Sharing out the kinetic energy in H₈⁷⁺ as a cube

Nuclei 1–8 (charge 1) are 1.2 from the origin along (±1,±1,±1). They are held fixed. An electron in ℝ³, at distances r₁, …, r₈ from them, has H = −½Δ − 1/r₁ − … − 1/r₈ in atomic units. How well do fragments of fewer than 8 nuclei bound its ground energy E from below?

Bounds are rounded outwards (lower ones down, upper ones up). Gaps, and the percentages of them closed, come from the printed bounds.

The point group Oh makes all 8 sites equivalent. The distances are
site | to 1 | to 2 | to 3 | to 4 | to 5 | to 6 | to 7 | to 8
1 | 0 | 1.39 | 1.39 | 1.96 | 1.39 | 1.96 | 1.96 | 2.4

If H is an average of Hamiltonians with charges on fewer sites, E is at least the average of their ground energies, since H's ground state is a trial state for each of these fragments. If each fragment's weight is shared among its images under Oh, it's enough to match the total charge 8 on {1–8}. Single atoms do best with charge 8 each, which gives E ≥ −32. For more sites, a search with linear programs picks weights, and charges in steps of 0.5. Beyond pairs it skips some sets of sites, favouring the most spread out. Pairs are certified in spheroidal coordinates, larger fragments by Birman–Schwinger.

With nearest-neighbour pairs:
−½Δ − 4/r₁ − 4/r₂ (sites 1.39 apart) ≥ −11.16, weight 1
Its images average to H, so E ≥ −11.16.

With all pairs:
−½Δ − 4/r₁ − 4/r₈ (sites 2.4 apart) ≥ −9.68, weight 1
Its images average to H, so E ≥ −9.68.

With triples:
−½Δ − 2.5/r₁ − 2.5/r₄ − 2.5/r₆ (sites 1.96, 1.96, 1.96 apart) ≥ −6.05, weight 2/3
−½Δ − 3/r₁ − 3/r₄ − 3/r₆ ≥ −7.86, weight 1/3
The charges add up: (2/3)(7.5) + (1/3)(9) = 8 on {1–8}. So E ≥ −(2/3)(6.05) − (1/3)(7.86) ≥ −6.66.

With quadruples:
−½Δ − 2/r₁ − 2/r₄ − 2/r₆ − 2/r₇ (sites 1.96, 1.96, 1.96, 1.96, 1.96, 1.96 apart) ≥ −5.71, weight 1
Its images average to H, so E ≥ −5.71.

All 8 nuclei together, with 20 Sturmian shells each, give −5.40302 ≤ E ≤ −5.40219 in 1.0 s. Gaps are measured from −5.40219.
fragments | site sets tried | lower | gap/(−E) | previous gap closed | added time
atoms | 1 | −32 | 492% | – | –
nearest-neighbour pairs | 1 | −11.16 | 107% | 78% | 60 ms
all pairs | 3 | −9.68 | 79% | 26% | 0.1 s
triples | 3 | −6.66 | 23% | 71% | 12 s
quadruples | 4 | −5.71 | 5.7% | 76% | 4.0 s

By weight, the chosen pairs are 2.40 apart, against 1.78 over all 28 pairs. Searching again without one pair and its equivalents takes −9.68 to −10.09 for {1,8}. The pair bound lets each fragment choose its own state, with these uncertified moments:
state | ⟨−½Δ⟩ | ⟨1/r⟩ at 1–8
{1,8}, charges 4, 4 | 7.93 | 2.20
all 8 | 0.95 | 0.794
On average they pay 7.93 of kinetic energy for 17.6 of attraction, where the real state pays 0.95 for 6.4.

The nuclei repel by at least 16.45, so the −11.16 from nearest-neighbour pairs, unlike the atoms' bound, puts this geometry above −0.5, the energy of hydrogen and 7 distant bare nuclei.